Carrying a lower bound's operators from one geometry to the next: 5 electrons in 4 orbitals of the radical C#CN[CH2] with its C4–H8 bond stretched to 1.50 Å

The radical C₃H₄N (SMILES C#CN[CH2], with its heavy atoms numbered from the left), with its C4–H8 bond stretched from 1.07 to 1.50 Å. Bond lengths in Å: N–C4 1.38. We keep 5 electrons in 4 localized ROHF/6-31G orbitals of the doublet, and freeze the other 24. Filled in the mean field: 1 = σ(C4–H8), 2 = π(N–C4). Half filled: 3 = p(C4). Empty: 4 = σ*(C4–H8).

Let a_p and b_p remove an up and a down electron from orbital p, and E_pq = a_p†a_q + b_p†b_q. Then H = Σ h_pq E_pq + ½ Σ (pq|rs) (E_pq E_rs − δ_qr E_ps) is defined by these rounded integrals, with h_pq = h_qp and (pq|rs) = (qp|rs) = (rs|pq). Any others are set to zero. That can drop small repulsion integrals. With that and the rounding, this H is only a model of the active space. Energies are in millihartree.
h11 = −2031, h22 = −1960, h33 = −1761, h44 = −1588, h12 = 7, h13 = −47, h14 = −225, h23 = −101, h24 = 7, h34 = 8
(11|11) = 564, (11|22) = 270, (11|33) = 405, (11|44) = 551, (22|22) = 578, (22|33) = 360, (22|44) = 281, (33|33) = 515, (33|44) = 416, (44|44) = 579
(12|12) = 4, (13|13) = 35, (14|14) = 160, (23|23) = 60, (24|24) = 6, (34|34) = 27
(11|14) = 8, (11|23) = 57, (11|24) = −10, (11|34) = 21, (22|12) = −2, (22|13) = 7, (22|14) = 59, (22|23) = −73, (22|24) = 18, (22|34) = −20, (33|12) = 4, (33|13) = 34, (33|14) = 110, (33|23) = 69, (33|24) = −7, (33|34) = −5, (44|13) = −7, (44|14) = 2, (44|23) = 58, (44|24) = −13, (44|34) = 15
(12|13) = 10, (12|14) = −3, (12|24) = 3, (12|34) = 8, (13|14) = 21, (13|23) = 8, (13|24) = 7, (13|34) = 19, (14|23) = 25, (14|24) = −3, (14|34) = −21, (23|24) = −11, (23|34) = 2, (24|34) = 6

E₀ is the lowest energy of this finite-basis H for 5 electrons with total spin 1/2. ⟨H⟩ is linear in the moments γ_pq = ⟨E_pq⟩ and Γ(pq|rs) = ⟨E_pq E_rs⟩ − δ_qr γ_ps, the spin-free one- and two-electron reduced density matrices (RDMs). As H is real, we can take the state to be real, with γ_pq = γ_qp and Γ(pq|rs) = Γ(rs|pq) = Γ(qp|sr). Minimizing ⟨H⟩ over all values of the moments that meet a chosen set of necessary conditions is a semidefinite program, and gives a lower bound (the variational 2-RDM method, or bootstrap).

Our operators are the excitations E_pq, the triplet excitations M_pq = √6 b_p†a_q, the singlet pairs S_pq = b_q a_p + b_p a_q, the triplet pairs T_pq = √6 a_q a_p, the hole pairs S† and T†, and c_p = √2 a_p and c†. The square roots only clear fractions. Averaging a state over all directions of its spin leaves γ and Γ unchanged, so we always do so, for trial states too. Then γ and Γ determine the averages of our operators' products. Normal ordering gives
⟨E_pq†E_rs⟩ = δ_pr γ_qs + Γ(qp|rs)
⟨M_pq†M_rs⟩ = 3δ_pr γ_qs − Γ(qp|rs) − 2Γ(qs|rp)
⟨S_pq†S_rs⟩ = Γ(pr|qs) + Γ(ps|qr)
⟨T_pq†T_rs⟩ = Γ(pr|qs) − Γ(ps|qr)
For holes, add 2δ_pq w_rs + 2δ_rs w_pq − δ_ps w_rq − δ_rq w_ps to each Γ(pq|rs), where w = δ − γ.

The N-representability conditions that we impose are:
- Sum rules, two for the number of electrons and one for the total spin: Σ γ_pp = 5, Σ_r Γ(pq|rr) = 4γ_pq and Σ Γ(pq|qp) = −4.
- Box bounds: 0 ≤ γ_pp ≤ 2, 0 ≤ Γ(pp|qq) ≤ 4, and any other γ is within ±1 and Γ within ±2.
- ⟨A†A⟩ ≥ 0 for each single operator A above.
- The square O†O has ⟨O†O⟩ ≥ 0 for every real combination O of the operators in a chosen basis, so that their moment matrix ⟨A†B⟩ is positive semidefinite. It has a block for each type of operator, and the constant 1 counts as type E. Complete blocks give the P (S, T), Q (S†, T†) and G (E, M) conditions.

This H is small enough to diagonalize, so we do that first. To make a trial state, we take the main kets of the exact lowest state, and optimize and round their amplitudes. This trial state, which we don't normalize, gives an upper bound. In its kets, pq creates the singlet pair a_p†b_q† + a_q†b_p†, pp creates a_p†b_p†, and a lone p creates a_p†.
ψ = 100|11 22 3⟩ − 16|22 44 3⟩ − 6|13 22 4⟩ − 3|14 22 3⟩ + 3|22 33 4⟩ − 3|22 44 1⟩ + 2|14 33 2⟩ + |24 33 1⟩
Its energy is U ≈ −6123.696, and its correlation energy, counted from its first ket, is 30. The orbitals hold 1.94, 2.00, 1.00 and 0.06 electrons. By the gap we mean U minus the lower bound, and by a gain or loss a rise or fall of the lower bound. We also solve with complete blocks beforehand, and use that bound and E₀ to judge our progress and decide when to stop.

We start with the operators that come nearest to annihilating ψ, those whose ⟨A†A⟩ in ψ is under 0.3 times its average over all states with this number and spin:
Block E: E12, E13, E14, E21, E23, E24, E34, E44
Block M: all but M31, M32, M33, M41, M42 and M43
Block S: S14, S24, S33, S34, S44
Block S†: all but S34† and S44†
Block T: T14, T24, T34
Block T†: all but T34†
Block c: c4
Block c†: c1†, c2†
The bound is then −6908.

At each step we look for single operators or small groups that would rule out the current minimizer, and shortlist them, mainly by cheap estimates that use ψ. We try each candidate by solving again, and keep the one that raises the bound most per operator. Those that we show or work through are picked afterwards: the winner, and a sample that favours large gains and violations. Choices are made before rounding, and ties or very near ties are broken arbitrarily. Gains, losses and computed bounds follow from the rounded gaps, so a very small gain or loss shows as zero. Moments, matrix entries, weights and other diagnostics are each rounded from unrounded values, so they can disagree in the last digits, or show as zero when small. Numbers are computed in floating point unless they are called proved. Proved bounds are rounded outwards, and the windows between them come from the printed numbers, as do percentages. By the minimizer we mean the optimal moments, taken near their analytic centre if they aren't unique.

The dual solution is a certificate: it writes ⟨H⟩ as the bound plus nonnegative terms, such as weighted squares. A term's slack is its value in ψ, so the slacks add up to the gap and show where the bound, or ψ, falls short. In a tight certificate, an operator's square can therefore have a large weight only if the operator nearly annihilates ψ. A certificate's split into squares isn't unique, so squares that we quote in different places can come from different splits.

Step 1. The gap is 784. We try 34 candidates, and show 9.
Terms with most slack, taking at most one from each block: 160(2 + Γ(14|14)) has 270; 50(2 + Γ(14|23)) has 99; 42(2 + Γ(13|14)) has 83.
(a) The minimizer has γ13 = −1 (0.00 in ψ; coefficient −94 in ⟨H⟩, counting every term with this moment), Γ(11|13) = −1 (0.00 in ψ; coefficient 0 in ⟨H⟩), γ11 = 2, γ33 = 1, Γ(11|11) = 2 and Γ(13|31) = −1. For O = E13 + 0.4 E11,
⟨O†O⟩ = [γ33 + Γ(13|31)] + 0.16[γ11 + Γ(11|11)] + 0.8[γ13 + Γ(11|13)] = 0.00 + 0.64 − 1.60 = −0.96, against 0.66 in ψ.
Adding E11 would constrain γ14, γ13, Γ(11|24) and Γ(11|23), whose box-bound terms have slack 9 + 1 + 1 + 1 = 12. It gains 21.
(b) The minimizer has Γ(14|24) = 2 (0.00 in ψ; coefficient −6 in ⟨H⟩) and Γ(14|23) = −2 (−0.03 in ψ; coefficient 50 in ⟨H⟩). For A = M13, B = M14 and C = M42,
⟨A†A⟩ = 3γ33 − 2Γ(11|33) − Γ(13|31) = 0
⟨A†B⟩ = 3γ34 − 2Γ(11|34) − Γ(13|41) = 0, ⟨B†B⟩ = 3γ44 − 2Γ(11|44) − Γ(14|41) = 0
⟨A†C⟩ = −Γ(13|24) − 2Γ(14|23) = 6, ⟨B†C⟩ = −3Γ(14|24) = −6, ⟨C†C⟩ = 3γ22 − 2Γ(22|44) − Γ(24|42) = 6
So O = A − B − C has ⟨O†O⟩ = −18, against 5.9 in ψ.
Adding M42 would constrain Γ(14|23), Γ(23|24), Γ(13|24), Γ(24|34) and 5 more, whose box-bound terms have slack 99 + 44 + 28 + 24 + 33 = 228. It gains 204.
(c) The minimizer has Γ(13|14) = −2 (−0.03 in ψ; coefficient 42 in ⟨H⟩), Γ(14|14) = −2 (−0.31 in ψ; coefficient 160 in ⟨H⟩), γ34 = 0, γ44 = 0, Γ(13|41) = 0 and Γ(14|41) = 0. For O = E13 + E14 + E41,
⟨O†O⟩ = [γ33 + Γ(13|31)] + [γ44 + Γ(14|41)] + [γ11 + Γ(14|41)] + 2[γ34 + Γ(13|41)] + 2Γ(13|14) + 2Γ(14|14) = 0.00 + 0.00 + 2.00 + 0.00 − 4.00 − 4.00 = −6.00, against 1.4 in ψ.
Adding E41 would constrain Γ(14|14), Γ(14|23), Γ(13|14), Γ(14|34) and 2 more, whose box-bound terms have slack 270 + 99 + 83 + 83 + 21 = 556. It gains 552.
Gains from other candidates: E32 → 151; M41 → 520; S11 → 376; S12 → 84; S34† → 269; c1 → 15.
We keep E41, which moves an electron from σ(C4–H8) to σ*(C4–H8).

In tables, O combines the new operators, and perhaps some already in the basis, so that its square has a negative average at the minimizer.

Step 2. The gap is 232.0. We try 29 candidates, and show 10.
Slack in each block or other part of the certificate, leaving out any that rounds to zero: box bounds 192, E 25, M 10, S 3, S† 2.
Terms with most slack: 38(2 + Γ(13|34)) has 72; 22(2 − Γ(23|24)) has 44; 14(2 + Γ(13|24)) has 28.
The off-diagonal moments that lower the minimizer's energy most, relative to ψ, are γ23 = 1.00 (0.00 in ψ; coefficient −202 in ⟨H⟩), Γ(22|23) = 1.00 (0.00 in ψ; coefficient −146 in ⟨H⟩) and Γ(14|33) = −0.40 (0.00 in ψ; coefficient 220 in ⟨H⟩).
add | O | ⟨O†O⟩ | in ψ | gain
1 | E23 − 0.6 | −0.81 | 0.36 | 10.8
E33 | E13 − E23 + E33 | −3.0 | 1.0 | 12.9
E43 | E43 + 0.8 E23 + 0.8 E24 | −5.4 | 1.0 | 105.4
M32 | M24 + 0.8 M32 | −7.6 | 1.9 | 81.6
M42 | M23 − M24 + M42 | −18 | 5.8 | 99.0
M43 | M24 − 0.8 M43 | −7.8 | 1.9 | 85.4
S12 | S34 + 0.7 S12 | −2.0 | 0.95 | 25.9
S22 | S34 − 0.6 S22 | −3.3 | 1.5 | 50.6
S34† | S22† − 0.9 S34† | −6.4 | 0.79 | 159.1
T12 | T34 + 0.3 T12 | −0.44 | 0.62 | 16.5
We keep S34†, which puts a singlet pair into p(C4) and σ*(C4–H8). The new certificate has S34† in the square of S13† + 0.49 S34† + 0.46 S11† + 0.37 S12† + …, with weight 39, and its cross terms with S34† supply all of the coefficient 38 of Γ(13|34) in ⟨H⟩.

Steps 3 to 5, showing only what we keep:
step | gap | add | O | ⟨O†O⟩ | in ψ | gain
3 | 72.9 | S44† | S22† + 0.7 S44† | −3.9 | 1.9 | 60.3
4 | 12.58 | M33, M41 | M14 + 0.4 M44 − 0.2 M41 − 0.1 M33 | −0.072 | 0.027 | 6.83
5 | 5.75 | M43 | M14 + 0.3 M44 − 0.16 M41 − 0.1 M33 + 0.1 M43 | −0.032 | 0.027 | 1.47

With 6 operators added, the gap is 4.28. We stop here, and accept this gap against the 1.851 that complete blocks would leave. We try removing each operator in turn, and drop 15 that add little. We keep these, with a gap of 4.49:
Complete blocks: S†
Block E: E14, E21, E23, E24, E34, E41
Block M: all but M12, M31, M32 and M42
Block S: S33, S34, S44
Block T†: T12†, T24†

The sum-of-squares certificate for the conditions that we chose, rounded to rational numbers and verified in exact arithmetic, proves E₀ ≥ −6128.19. These are some of its main squares:
weight | operator | slack
204 | S14† − 0.3 S11† + 0.25 S13† − 0.21 S24† + … | 0.21
114 | M14 + 0.26 M44 − 0.21 M24 − 0.17 M41 + … | 0.91
91 | E23 + 0.59 E14 − 0.26 E34 − 0.22 E21 + … | 0.78
66 | S12† + 0.35 S11† + 0.29 S13† + 0.17 S34† + … | 0.64
Since S14† puts an electron into the nearly full σ(C4–H8), it nearly annihilates ψ, and its square averages to only 0.0017 there.
To see why M14 and M41 go together, note that M14|22 44 3⟩ = −M41|11 22 3⟩. These kets have amplitudes −16 and 100 in ψ, so they cancel in M14 − 0.16 M41. Its square averages to 0.016 in ψ, against 0.16 for M14 alone.
Since E23 puts an electron into the nearly full π(N–C4), it nearly annihilates ψ, and its square averages to only 0.0006 there.

With the trial state, we have proved −6128.19 ≤ E₀ ≤ −6123.69, a window of 4.50, or 15% of ψ's correlation energy. Our earlier diagonalization gave E₀ ≈ −6124.02, so the lower bound is off by 4.17 and the upper by 0.33.

The next geometry: 5 electrons in 4 orbitals of the radical C#CN[CH2] with its C4–H8 bond stretched to 1.85 Å. The orbitals are now 1 = σ(C4–H8), 2 = π(N–C4), 3 = sp(C4), 4 = σ*(C4–H8). We number each geometry's orbitals to match the last as well as we can, by their names, integrals and mean-field density, and carry each operator over by those numbers. H now has these integrals:
h11 = −1814, h22 = −1933, h33 = −1711, h44 = −1584, h12 = 14, h13 = −104, h14 = −231, h23 = −88, h24 = 11, h34 = 22
(11|11) = 495, (11|22) = 254, (11|33) = 381, (11|44) = 485, (22|22) = 579, (22|33) = 351, (22|44) = 287, (33|33) = 518, (33|44) = 408, (44|44) = 519
(12|12) = 3, (13|13) = 39, (14|14) = 151, (23|23) = 53, (24|24) = 15, (34|34) = 36
(11|13) = 4, (11|14) = 4, (11|23) = 46, (11|24) = −22, (11|34) = 38, (22|12) = −4, (22|13) = 19, (22|14) = 64, (22|23) = −67, (22|24) = 42, (22|34) = −39, (33|12) = 3, (33|13) = 61, (33|14) = 104, (33|23) = 69, (33|24) = −17, (33|34) = −18, (44|12) = −4, (44|13) = −2, (44|14) = 20, (44|23) = 48, (44|24) = −26, (44|34) = 21
(12|13) = 6, (12|14) = −7, (12|24) = 2, (12|34) = 7, (13|14) = 43, (13|23) = 13, (13|24) = 3, (13|34) = 4, (14|23) = 23, (14|24) = −7, (14|34) = −37, (23|24) = −23, (24|34) = 3

As before, we first diagonalize H, solve with complete blocks, and make a trial state:
ψ = 100|11 22 3⟩ − 23|22 44 3⟩ − 9|22 44 1⟩ + 8|22 33 4⟩ − 6|11 22 4⟩ − 5|13 22 4⟩ − 2|11 33 4⟩ − 2|14 22 3⟩ + 2|14 33 2⟩ + 2|22 33 1⟩ − |11 44 3⟩
Its energy is U ≈ −5792.051, and its correlation energy, counted from its first ket, is 43. The orbitals hold 1.88, 2.00, 1.00 and 0.13 electrons, each rounded separately.

With the same 33 operators, the bound is −5810.39 and the gap is 18.34. This is what removing some of them would lose, for the last H and for this one:
operator | loss before | loss now
M21 | 1.16 | 0.83
M24 | 2.06 | 10.26
M33 | 6.53 | 0.84
S34 | 0.59 | 12.6
S12† | 35.2 | 53.4
S24† | 0.91 | 1.30
S33† | 229.3 | 267.4

If a square averages to −v at the minimizer, forcing it up to zero should raise the bound by about kv²/2, where k is its stiffness. A new operator often gains more than that, since it allows other squares too. One extra solve gives the stiffness of every square: 1/k = gᵀ(∇²Φ)⁻¹g, where g is the gradient of that average with respect to the independent moments, and Φ = −μ Σ log det is the interior-point solver's barrier, summed over the blocks and scalar inequalities, at the central path's point with μ = gap/200. These estimates can be a poor guide, so we leave them out at steps where box bounds account for much of the gap.

Step 1. The gap is 18.34. We try 31 candidates, and show 11.
Slack by part: E 2.0, M 5.3, S 6.4, S† 4.5, T† 0.1.
(a) The minimizer has Γ(44|44) = 0.02 (0.11 in ψ), Γ(34|44) = −0.04 (0.01 in ψ; coefficient 42 in ⟨H⟩), Γ(13|14) = −0.23 (−0.09 in ψ; coefficient 86 in ⟨H⟩), Γ(11|11) = 1.75, Γ(14|14) = −0.37, Γ(33|44) = 0.31 and Γ(34|43) = −0.14. For O = S44 + 0.6 S34 + 0.3 S11,
⟨O†O⟩ = 2Γ(44|44) + 0.36[Γ(33|44) + Γ(34|43)] + 0.18Γ(11|11) + 2.4Γ(34|44) + 1.2Γ(14|14) + 0.72Γ(13|14) = 0.04 + 0.06 + 0.32 − 0.10 − 0.44 − 0.17 = −0.29, against 0.036 in ψ.
Adding S11 would give the enlarged matrix the lowest eigenvalue −0.21, whose eigenvector's square has stiffness 700, which suggests a gain of 15. It gains 7.31.
(b) The minimizer has γ44 = 0.24 (0.13 in ψ) and Γ(13|31) = −0.70 (−0.93 in ψ; coefficient 39 in ⟨H⟩). For A = T24† and B = T13†,
⟨A†A⟩ = 6 − 3γ22 − 3γ44 + Γ(22|44) − Γ(24|42) = 0.011
⟨A†B⟩ = Γ(12|34) − Γ(14|32) = −0.043, ⟨B†B⟩ = 6 − 3γ11 − 3γ33 + Γ(11|33) − Γ(13|31) = 0.018
So O = A + 0.9B has ⟨O†O⟩ = −0.052, against 0.12 in ψ.
Adding T13† would give eigenvalue −0.039 and stiffness 150, so we expect 0.11. It gains 0.28.
Gains from other candidates: the constant → 0.66; E22 → 0.71; E22 and E33 → 7.65; E31 → 1.93; M31 → 6.41; S11, S13 and S14 → 12.35; S11 and S14 → 10.70; S13 → 3.80; T34† → 0.24.
We keep S11, which takes a singlet pair from σ(C4–H8). Note that S44|22 44 3⟩ = S11|11 22 3⟩. These kets have amplitudes −23 and 100 in ψ, so they cancel in S44 + 0.23 S11. Its square averages to 0.031 in ψ, against 0.23 for S44 alone. The new certificate has S11 in the square of S44 + 0.57 S34 + 0.25 S11 + …, with weight 34, and its cross terms with S11 supply 34 of the coefficient 151 of Γ(14|14) in ⟨H⟩.

Step 2. The gap is 11.03. We try 32 candidates, and show 7.
Slack by part: E 2.1, M 3.8, S 1.5, S† 3.6.
(a) The minimizer has Γ(14|23) = −0.20 (−0.04 in ψ; coefficient 46 in ⟨H⟩) and Γ(23|34) = 0.08 (0.00 in ψ; coefficient 0 in ⟨H⟩). For A = E23, B = E14, C = E41 and D = E43,
⟨A†A⟩ = γ33 + Γ(23|32) = 0.024
⟨A†B⟩ = Γ(14|32) = 0.038, ⟨B†B⟩ = γ44 + Γ(14|41) = 0.120
⟨A†C⟩ = Γ(14|23) = −0.196, ⟨B†C⟩ = Γ(14|14) = −0.348, ⟨C†C⟩ = γ11 + Γ(14|41) = 1.75
⟨A†D⟩ = Γ(23|34) = 0.080, ⟨B†D⟩ = Γ(14|34) = 0.141, ⟨C†D⟩ = γ13 + Γ(14|43) = 0.17, ⟨D†D⟩ = γ33 + Γ(34|43) = 0.89
So O = A + 0.5B + 0.2C − 0.2D has ⟨O†O⟩ = −0.024, against 0.034 in ψ.
Adding E43 would give eigenvalue −0.036 and stiffness 1400, so we expect 0.91. It gains 1.52.
(b) The minimizer has Γ(44|44) = 0.080 (0.114 in ψ), Γ(14|34) = 0.141 (0.09 in ψ; coefficient −74 in ⟨H⟩), Γ(11|13) = 0.15 (−0.01 in ψ; coefficient 8 in ⟨H⟩), Γ(11|11) = 1.82, Γ(11|33) = 1.75, Γ(13|31) = −0.81 and Γ(14|14) = −0.35. For O = S44 − 0.3 S13 + 0.2 S11,
⟨O†O⟩ = 2Γ(44|44) + 0.09[Γ(11|33) + Γ(13|31)] + 0.08Γ(11|11) − 1.2Γ(14|34) + 0.8Γ(14|14) − 0.24Γ(11|13) = 0.160 + 0.085 + 0.146 − 0.169 − 0.280 − 0.036 = −0.094, against 0.017 in ψ.
Adding S13 would give eigenvalue −0.14 and stiffness 230, so we expect 2.3. It gains 3.39.
Gains from other candidates: E32 and E43 → 2.03; M31 → 3.22; S14 → 3.39; S22 → 0.13; T13†, T14† and T34† → 1.42.
We keep S13, which takes a singlet pair from σ(C4–H8) and sp(C4). The new certificate has S13 in the square of S44 + 0.86 S33 − 0.28 S13 − 0.23 S34 + …, with weight 22, and its cross terms with S13 supply −25 of the coefficient −74 of Γ(14|34) in ⟨H⟩.

Step 3. The gap is 7.64. We try 30 candidates, and show 9.
add | lowest eigenvector of the enlarged matrix | eigenvalue −v | eigenvector's square in ψ | k | kv²/2 | gain
1 | 0.8 E23 + 0.4 E14 − 0.3 E34 − 0.06 + … | −0.0038 | 0.017 | 9800 | 0.07 | 0.21
E11, E32, E33 | 0.7 E14 + 0.4 E23 − 0.4 E34 + 0.3 E33 + … | −0.049 | 0.035 | 520 | 0.62 | 1.76
E11, E33 | 0.6 E23 + 0.5 E14 − 0.4 E34 + 0.4 E33 + … | −0.034 | 0.021 | 1100 | 0.64 | 1.41
E11, E33, E43 | 0.6 E23 + 0.5 E14 + 0.4 E33 − 0.3 E34 + … | −0.052 | 0.020 | 720 | 1.0 | 2.36
E32 | 0.8 E14 − 0.3 E34 + 0.3 E23 + 0.2 E32 + … | −0.018 | 0.034 | 1000 | 0.16 | 0.36
M31 | 0.6 M14 − 0.5 M11 + 0.4 M44 − 0.2 M31 + … | −0.078 | 0.057 | 290 | 0.88 | 1.64
M42 | 0.6 M14 − 0.6 M24 + 0.3 M44 + 0.023 M42 + … | −0.0022 | 0.015 | 4600 | 0.01 | 0.05
S14 | 0.7 S44 − 0.6 S14 + 0.3 S34 + 0.2 S11 + … | −0.082 | 0.0016 | 170 | 0.57 | 1.65
T13†, T14†, T34† | 0.7 T12† − 0.4 T13† − 0.4 T24† − 0.4 T14† + … | −0.088 | 0.055 | 140 | 0.54 | 1.00
We keep S14, which takes a singlet pair from σ(C4–H8) and σ*(C4–H8). The new certificate has S14 in the square of S14 − 0.91 S44 − 0.68 S34 − 0.26 S11 + …, with weight 20, and its cross terms with S14 supply −27 of the coefficient −74 of Γ(14|43) in ⟨H⟩.

Step 4. The gap is 5.99. We try 28 candidates, and show 10.
Terms with most slack: the square of M11 − 0.73 M14 + 0.34 M21 − 0.27 M44 + … with weight 28 has 1.3; the square of E23 + 0.49 E14 − 0.23 E34 + 0.2 E41 + … with weight 81 has 1.1; the square of S22† − 0.84 S12† − 0.56 S11† − 0.5 S13† + … with weight 34 has 1.1.
add | eigenvector | −v | in ψ | k | kv²/2 | gain
1 | 0.7 E23 + 0.5 E14 − 0.3 E34 − 0.06 + … | −0.0029 | 0.014 | 24000 | 0.10 | 0.19
E11 | 0.8 E23 + 0.5 E14 − 0.3 E34 − 0.04 E11 + … | −0.0058 | 0.016 | 13000 | 0.22 | 0.38
E13 | 0.5 E24 + 0.5 E14 − 0.5 E21 + 0.3 E13 + … | −0.0049 | 0.010 | 2100 | 0.03 | 0.06
E42 | 0.9 E23 − 0.2 E24 + 0.2 E14 − 0.03 E42 + … | −0.0014 | 0.0091 | 44000 | 0.04 | 0.10
E44 | 0.9 E23 + 0.4 E14 − 0.2 E34 + 0.1 E44 + … | −0.0049 | 0.013 | 25000 | 0.30 | 0.40
M31 | 0.7 M14 + 0.4 M24 − 0.3 M21 − 0.1 M31 + … | −0.039 | 0.030 | 1300 | 1.0 | 1.14
M32 | 0.6 M24 + 0.6 M22 + 0.4 M23 + 0.04 M32 + … | −0.0055 | 0.015 | 1900 | 0.03 | 0.13
S12, S22 | 0.6 S44 − 0.6 S34 + 0.4 S33 − 0.2 S13 + … | −0.0039 | 0.019 | 5000 | 0.04 | 0.07
S12, S22, S23 | 0.6 S44 − 0.6 S34 + 0.5 S33 − 0.2 S13 + … | −0.0043 | 0.017 | 8600 | 0.08 | 0.10
T13†, T34† | 0.8 T12† − 0.5 T24† − 0.4 T13† − 0.1 T34† | −0.054 | 0.039 | 320 | 0.47 | 0.94
We keep M31, which moves an electron from σ(C4–H8) to sp(C4) and flips its spin.

With 4 operators added, the gap is 4.85. We stop here, and accept this gap against the 1.623 that complete blocks would leave. We try removing each operator in turn, and drop E21 and E24, which add little. The gap is then 4.88.

The sum-of-squares certificate for the conditions that we chose, rounded to rational numbers and verified in exact arithmetic, proves E₀ ≥ −5796.94. These are some of its main squares:
weight | operator | slack
157 | S14† − 0.44 S11† + 0.33 S13† − 0.12 S24† + … | 0.30
70 | E23 + 0.51 E14 − 0.27 E34 + 0.21 E41 | 1.04
53 | M14 − 0.39 M11 − 0.28 M24 − 0.25 M23 + … | 0.65
26 | S14 − 0.73 S34 − 0.69 S44 − 0.21 S11 + … | 0.16
Note that E14|22 44 3⟩ = E41|11 22 3⟩. These kets have amplitudes −23 and 100 in ψ, so they cancel in E14 + 0.23 E41. Its square averages to 0.015 in ψ, against 0.11 for E14 alone.

With the trial state, we have proved −5796.94 ≤ E₀ ≤ −5792.05, a window of 4.89, or 11% of ψ's correlation energy. Our earlier diagonalization gave E₀ ≈ −5792.24, so the lower bound is off by 4.70 and the upper by 0.19.

The next geometry: 5 electrons in 4 orbitals of the radical C#CN[CH2] with its C4–H8 bond stretched to 2.25 Å. The orbitals are now 1 = sp(C4), 2 = π(N–C4), 3 = s(H8), 4 = π*(N–C4). H now has these integrals:
h11 = −1966, h22 = −1891, h33 = −1333, h44 = −1714, h12 = −7, h13 = 77, h14 = −20, h23 = 3, h24 = 67, h34 = −28
(11|11) = 626, (11|22) = 311, (11|33) = 312, (11|44) = 498, (22|22) = 569, (22|33) = 180, (22|44) = 401, (33|33) = 590, (33|44) = 234, (44|44) = 555
(12|12) = 8, (13|13) = 40, (14|14) = 58, (24|24) = 82, (34|34) = 6
(11|13) = −76, (11|14) = 6, (11|23) = −4, (11|24) = −79, (11|34) = 7, (22|12) = 2, (22|13) = −36, (22|14) = 2, (22|23) = 10, (22|24) = 94, (22|34) = 11, (33|12) = −4, (33|13) = 69, (33|14) = 5, (33|23) = −7, (33|24) = −23, (33|34) = −23, (44|13) = −71, (44|14) = 5, (44|24) = −60, (44|34) = 12
(12|13) = −3, (12|14) = −20, (12|23) = −2, (12|34) = 5, (13|14) = 4, (13|24) = 15, (13|34) = −8, (14|23) = 5, (14|34) = −15, (23|24) = 6

As before, we first diagonalize H, solve with complete blocks, and make a trial state:
ψ = 100|11 22 3⟩ − 12|22 44 3⟩ + 11|13 22 4⟩ − 8|11 44 3⟩ + 7|11 22 4⟩ + 5|14 22 3⟩ − 4|22 44 1⟩ − 2|11 24 3⟩ − 2|22 33 1⟩ + 2|24 33 1⟩ + |14 33 2⟩
Its energy is U ≈ −5695.747, and its correlation energy, counted from its first ket, is 15.7. The orbitals hold 1.95, 1.99, 0.99 and 0.07 electrons.

With the same 35 operators, the bound is −5731.9 and the gap is 36.2. This is what removing some of them would lose, for the last H and for this one:
operator | loss before | loss now
E14 | 5.29 | 0.5
M13 | 1.66 | 7.1
M43 | 1.94 | 3.5
M44 | 0.36 | 10.8
S33† | 125.5 | 94.8
S34† | 93.2 | 26.8
S44† | 42.3 | 156.2
T12† | 0.51 | 0.4
T24† | 0.51 | 0.4

Step 1. The gap is 36.2. We try 30 candidates, and show 11.
Slack by part: single operators 3.3, E 1.8, M 18.9, S 0.7, S† 11.5.
Terms with most slack: the square of M23 − 0.87 M21 − 0.27 M43 − 0.25 M34 + … with weight 24 has 14; the square of S22† + 0.3 S44† + 0.2 S23† − 0.19 S24† + … with weight 65 has 11.
(a) The minimizer has γ44 = 0.36 (0.07 in ψ) and Γ(11|24) = 0.40 (−0.07 in ψ; coefficient −158 in ⟨H⟩). For A = T14† and B = T12†,
⟨A†A⟩ = 6 − 3γ11 − 3γ44 + Γ(11|44) − Γ(14|41) = 0
⟨A†B⟩ = −3γ24 + Γ(11|24) − Γ(12|41) = 1.00, ⟨B†B⟩ = 6 − 3γ11 − 3γ22 + Γ(11|22) − Γ(12|21) = 0.28
So O = A − 0.9B has ⟨O†O⟩ = −1.6, against 0.04 in ψ.
Adding T14† would give eigenvalue −0.93 and stiffness 56, so we expect 24. It gains 16.8.
(b) The minimizer has Γ(11|24) = 0.40 (−0.07 in ψ; coefficient −158 in ⟨H⟩), Γ(11|44) = 0.41 (0.06 in ψ), γ22 = 1.85, γ24 = −0.072, γ44 = 0.36, Γ(11|22) = 3.51, Γ(12|21) = −1.76, Γ(12|41) = −0.38 and Γ(14|41) = −0.13. For O = M12 + 0.9 M14,
⟨O†O⟩ = [3γ22 − 2Γ(11|22) − Γ(12|21)] + 0.81[3γ44 − 2Γ(11|44) − Γ(14|41)] + 1.8[3γ24 − 2Γ(11|24) − Γ(12|41)] = 0.29 + 0.32 − 1.14 = −0.53, against 0.24 in ψ.
Adding M12 would give eigenvalue −0.46 and stiffness 88, so we expect 9.3. It gains 6.9.
(c) For O = E12 + 0.9 E14,
⟨O†O⟩ = [γ22 + Γ(12|21)] + 0.81[γ44 + Γ(14|41)] + 1.8[γ24 + Γ(12|41)] = 0.09 + 0.19 − 0.81 = −0.53, against 0.071 in ψ.
Adding E12 would give eigenvalue −0.33 and stiffness 270, so we expect 15. It gains 10.3.
Gains from other candidates: E24 and E31 → 2.9; E24, E31 and E33 → 15.5; E24 and E33 → 7.1; E32 → 3.1; E43 → 5.0; M42 → 1.8; S24 → 0.7; T13† → 0.7.
We keep T14†, which puts a triplet pair into sp(C4) and π*(N–C4). The new certificate has T14† in the square of T14† − 0.7 T12† + 0.28 T24†, with weight 23, and its cross terms with T14† supply −32 of the coefficient −158 of Γ(11|24) in ⟨H⟩.

Step 2. The gap is 19.35. We try 27 candidates, and show 12.
(a) The minimizer has Γ(13|24) = −0.66 (−0.03 in ψ; coefficient 30 in ⟨H⟩) and Γ(14|23) = 0.39 (0.00 in ψ; coefficient 10 in ⟨H⟩). For A = T12† and B = T34†,
⟨A†A⟩ = 6 − 3γ11 − 3γ22 + Γ(11|22) − Γ(12|21) = 0.14
⟨A†B⟩ = Γ(13|24) − Γ(14|23) = −1.05, ⟨B†B⟩ = 6 − 3γ33 − 3γ44 + Γ(33|44) − Γ(34|43) = 2.79
So O = A + 0.3B has ⟨O†O⟩ = −0.24, against 0.24 in ψ.
Adding T34† would give eigenvalue −0.25 and stiffness 77, so we expect 2.4. It gains 3.26.
(b) The minimizer has Γ(13|24) = −0.66 (−0.03 in ψ; coefficient 30 in ⟨H⟩), γ22 = 1.91, γ33 = 0.983, Γ(13|31) = −0.795 and Γ(24|42) = −0.12. For O = E13 + 0.4 E42,
⟨O†O⟩ = [γ33 + Γ(13|31)] + 0.16[γ22 + Γ(24|42)] + 0.8Γ(13|24) = 0.188 + 0.286 − 0.528 = −0.054, against 0.33 in ψ.
Adding E13 and E42 would give eigenvalue −0.082 and stiffness 97, so we expect 0.33. They gain 0.49, and separately they gain 0.09 and 0.00.
(c) The minimizer has Γ(22|44) = 0.28 (0.11 in ψ) and Γ(12|43) = 0.14 (0.00 in ψ; coefficient 10 in ⟨H⟩). For A = M24, B = M13, C = M44 and D = M42,
⟨A†A⟩ = 3γ44 − 2Γ(22|44) − Γ(24|42) = 0.244
⟨A†B⟩ = −2Γ(12|43) − Γ(13|42) = −0.138, ⟨B†B⟩ = 3γ33 − 2Γ(11|33) − Γ(13|31) = 0.15
⟨A†C⟩ = −3Γ(24|44) = −0.299, ⟨B†C⟩ = −Γ(13|44) − 2Γ(14|43) = 0.08, ⟨C†C⟩ = 3γ44 − 3Γ(44|44) = 0.61
⟨A†D⟩ = −3Γ(24|24) = 0.94, ⟨B†D⟩ = −Γ(13|24) − 2Γ(14|23) = −0.11, ⟨C†D⟩ = 3γ24 − 3Γ(24|44) = −0.42, ⟨D†D⟩ = 3γ22 − 2Γ(22|44) − Γ(24|42) = 5.27
So O = A + 0.5B + 0.3C − 0.1D has ⟨O†O⟩ = −0.056, against 0.020 in ψ.
Adding M42 would give eigenvalue −0.061 and stiffness 1500, so we expect 2.8. It gains 2.26.
Gains from other candidates: E21 → 0.78; E24 and E31 → 4.15; E24, E31 and E42 → 5.91; E32 → 2.56; M12 → 1.10; M32 → 3.79; S22 → 3.81; S24 → 3.03; T23† → 1.90.
We keep S22, which takes a singlet pair from π(N–C4).

Steps 3 to 7, showing only what we keep:
step | gap | add | O | ⟨O†O⟩ | in ψ | gain
3 | 15.54 | M32 | M14 + M34 − 0.3 M32 | −0.16 | 0.41 | 2.37
4 | 13.17 | S24 | S44 − 0.7 S24 + 0.1 S22 | −0.088 | 0.093 | 1.64
5 | 11.53 | T23† | T23† − 0.8 T14† | −0.22 | 0.049 | 1.30
6 | 10.23 | T34† | T12† + 0.2 T34† | −0.078 | 0.10 | 1.19
7 | 9.04 | E24, E31, E33, E42 | E24 + 0.2 E31 + 0.1 E33 + 0.1 E42 | −0.060 | 0.036 | 3.55

With 10 operators added, the gap is 5.49. We stop here to keep the program small. We try removing each operator in turn, and drop 14 that add little. We keep these, with a gap of 5.93:
Complete blocks: S†
Block E: E24, E31, E33, E34, E42
Block M: M14, M24, M34
Block S: all but S12 and S23
Block T†: all but T13†

The sum-of-squares certificate for the conditions that we chose, rounded to rational numbers and verified in exact arithmetic, proves E₀ ≥ −5701.68. These are some of its main squares:
weight | operator | slack
125 | S22† + 0.53 S24† + 0.09 S44† + 0.04 S23† + … | 0.2
76 | S33† + 0.84 S13† + 0.11 S11† + 0.06 S24† + … | 0.03
56 | S11† − 0.28 S13† − 0.17 S24† + 0.14 S44† + … | 0.1
52 | S44 − 0.28 S24 + 0.12 S11 − 0.1 S13 + … | 0.4
Note that S22†|11 44 3⟩ = S44†|11 22 3⟩. These kets have amplitudes −8 and 100 in ψ, so they cancel in S22† + 0.08 S44†. Its square averages to 0.00001 in ψ, against 0.024 for S22† alone.

With the trial state, we have proved −5701.68 ≤ E₀ ≤ −5695.74, a window of 5.94, or 38% of ψ's correlation energy. Our earlier diagonalization gave E₀ ≈ −5695.96, so the lower bound is off by 5.72 and the upper by 0.22.

Here is a summary, with the gap that each H has if we give it the final basis, or complete blocks:
C4–H8 in Å | gap at first | added | dropped | kept | gap then | with the final basis | with complete blocks
1.5 | 784 | 6 | 15 | 33 | 4.49 | 76.6 | 1.851
1.85 | 18.34 | 4 | 2 | 35 | 4.88 | 74.1 | 1.623
2.25 | 36.2 | 10 | 14 | 31 | 5.93 | 5.93 | 1.680